Chiral Rabi model with a Kerr term: which of two sectors lies lower

A doublet (σz = ±1, σ₊ = σ₋† = |↑⟩⟨↓|) couples to untruncated oscillators a and b. In units of a's quantum,
H = a†a + 1.5b†b + σz + 0.25a†²a² + 0.2(aσ₊ + a†σ₋) + 0.2(b†σ₊ + bσ₋).
E₁ is the lowest energy among the states that H connects to |0,0,↓⟩ (no quanta in a, none in b), and E₂ the same for |0,0,↑⟩. Enclose E₂ − E₁.

Bounds are rounded outwards (lower ones down, upper ones up), and pivots are rounded down. Gaps come from the printed numbers.

First sector. aσ₊ annihilates |0,0,↓⟩, and b†σ₊ and a†σ₋ alternately generate |0,0,↓⟩, |0,1,↑⟩, |1,1,↓⟩, |1,2,↑⟩, |2,2,↓⟩, …. In this chain d(n) = ⟨n|H|n⟩ and β(n) = ⟨n−1|H|n⟩², counting sites from 0.
|j,j,↓⟩: d(2j) = j + 1.5j − 1 + 0.25j(j−1) = 0.25j² + 2.25j − 1, β(2j) = 0.04j.
|j,j+1,↑⟩: d(2j+1) = j + 1.5(j+1) + 1 + 0.25j(j−1) = 0.25j² + 2.25j + 2.5, β(2j+1) = 0.04(j+1).
Thus d = −1, 2.5, 1.5, 5, 4.5, 8, 8, 11.5, … and β = 0, 0.04, 0.04, 0.08, 0.08, 0.12, 0.12, 0.16, ….

Second sector. bσ₋ annihilates |0,0,↑⟩, and a†σ₋ and b†σ₊ alternately generate |0,0,↑⟩, |1,0,↓⟩, |1,1,↑⟩, |2,1,↓⟩, |2,2,↑⟩, ….
|j,j,↑⟩: d(2j) = j + 1.5j + 1 + 0.25j(j−1) = 0.25j² + 2.25j + 1, β(2j) = 0.04j.
|j+1,j,↓⟩: d(2j+1) = (j+1) + 1.5j − 1 + 0.25j(j+1) = 0.25j² + 2.75j, β(2j+1) = 0.04(j+1).
Thus d = 1, 0, 3.5, 3, 6.5, 6.5, 10, 10.5, … and β = 0, 0.04, 0.04, 0.08, 0.08, 0.12, 0.12, 0.16, ….

In the first sector, ψ = (20, −1) has Σψ² = 401 and Σdψ² = −400 + 2.5 = −397.5, and the links subtract 2(20√0.04) ≥ 8, so ⟨H⟩ ≤ (−397.5 − 8)/401 ≤ −1.011. For any weight q > 0, a link can lower the energy by at most qψ(n)² + (β/q)ψ(n−1)², by a completed square. So H ≥ diag R, with R(n) = d(n) − q(n) − β(n+1)/q(n+1) and q(0) = 0. In the second sector, q(2j) = 3.2j and q(2j+1) = 1.25(j+1) give
R(2j) = 0.25j² + 2.25j + 1 − 3.2j − 0.032 = 0.25j² − 0.95j + 0.968,
R(2j+1) = 0.25j² + 2.75j − 1.25(j+1) − 0.0125 = 0.25j² + 1.5j − 1.2625.
Beyond site 3, R(n) ≥ R(4) = 0.068 ≥ x = −0.051, so there the pivots of H − x, eliminated inwards by p(n) = d(n) − x − β(n+1)/p(n+1), are at least q(n). From q(4) = 6.4, rounding down:
p(3): 3.051 − 0.08/6.4 → 3.038
p(2): 3.551 − 0.08/3.038 → 3.524
p(1): 0.051 − 0.04/3.524 → 0.039
p(0): 1.051 − 0.04/0.039 → 0.025
All are positive, so E₂ ≥ −0.051 > −1.011 ≥ E₁.

Conversely, for E₂, ψ = (4, −20, 1) has Σψ² = 417 and Σdψ² = 16 + 3.5 = 19.5, and the links subtract 2(80√0.04 + 20√0.04) ≥ 40, so ⟨H⟩ ≤ (19.5 − 40)/417 ≤ −0.049. For E₁, q(2j) = 2j and q(2j+1) = 2(j+1) give
R(2j) = 0.25j² + 2.25j − 1 − 2j − 0.02 = 0.25j² + 0.25j − 1.02,
R(2j+1) = 0.25j² + 2.25j + 2.5 − 2(j+1) − 0.02 = 0.25j² + 0.25j + 0.48.
Beyond site 3, R(n) ≥ R(4) = 0.48 ≥ x = −1.013, and from q(4) = 4:
p(3): 6.013 − 0.08/4 → 5.993
p(2): 2.513 − 0.08/5.993 → 2.499
p(1): 3.513 − 0.04/2.499 → 3.496
p(0): 0.013 − 0.04/3.496 → 0.001
Hence 0.96 ≤ E₂ − E₁ ≤ −0.049 + 1.013 = 0.964.

With more digits, and the two gaps' sum relative to the splitting of about 0.962:
last site kept | E₁ | E₂ | both gaps/splitting | decided | time
1 | [−1.011457, −1.011391] | [−0.051, −0.038] | 0.014 | yes | 7 ms
2 | [−1.01144365, −1.01144323] | [−0.049486, −0.049387] | 1.0e-4 | yes | 7 ms
3 | [−1.0114435092, −1.0114435082] | [−0.04946810, −0.04946776] | 3.5e-7 | yes | 8 ms
So 0.96197540 ≤ E₂ − E₁ ≤ 0.96197575 from the last row, against 1 without the coupling. The last row's upper states have ⟨a†a⟩ ≈ 2.10e-5, ⟨b†b⟩ ≈ 0.00328 and ⟨σz⟩ ≈ −0.993, against ⟨a†a⟩ ≈ 0.965, ⟨b†b⟩ ≈ 0.00313 and ⟨σz⟩ ≈ −0.924 (uncertified).

With the couplings scaled by λ:
λ | E₂ − E₁
0.25 | [0.997, 0.998]
0.5 | [0.990, 0.991]
0.75 | [0.978, 0.979]
1 | [0.961, 0.962]
1.25 | [0.942, 0.943]
1.5 | [0.919, 0.920]
2 | [0.865, 0.866]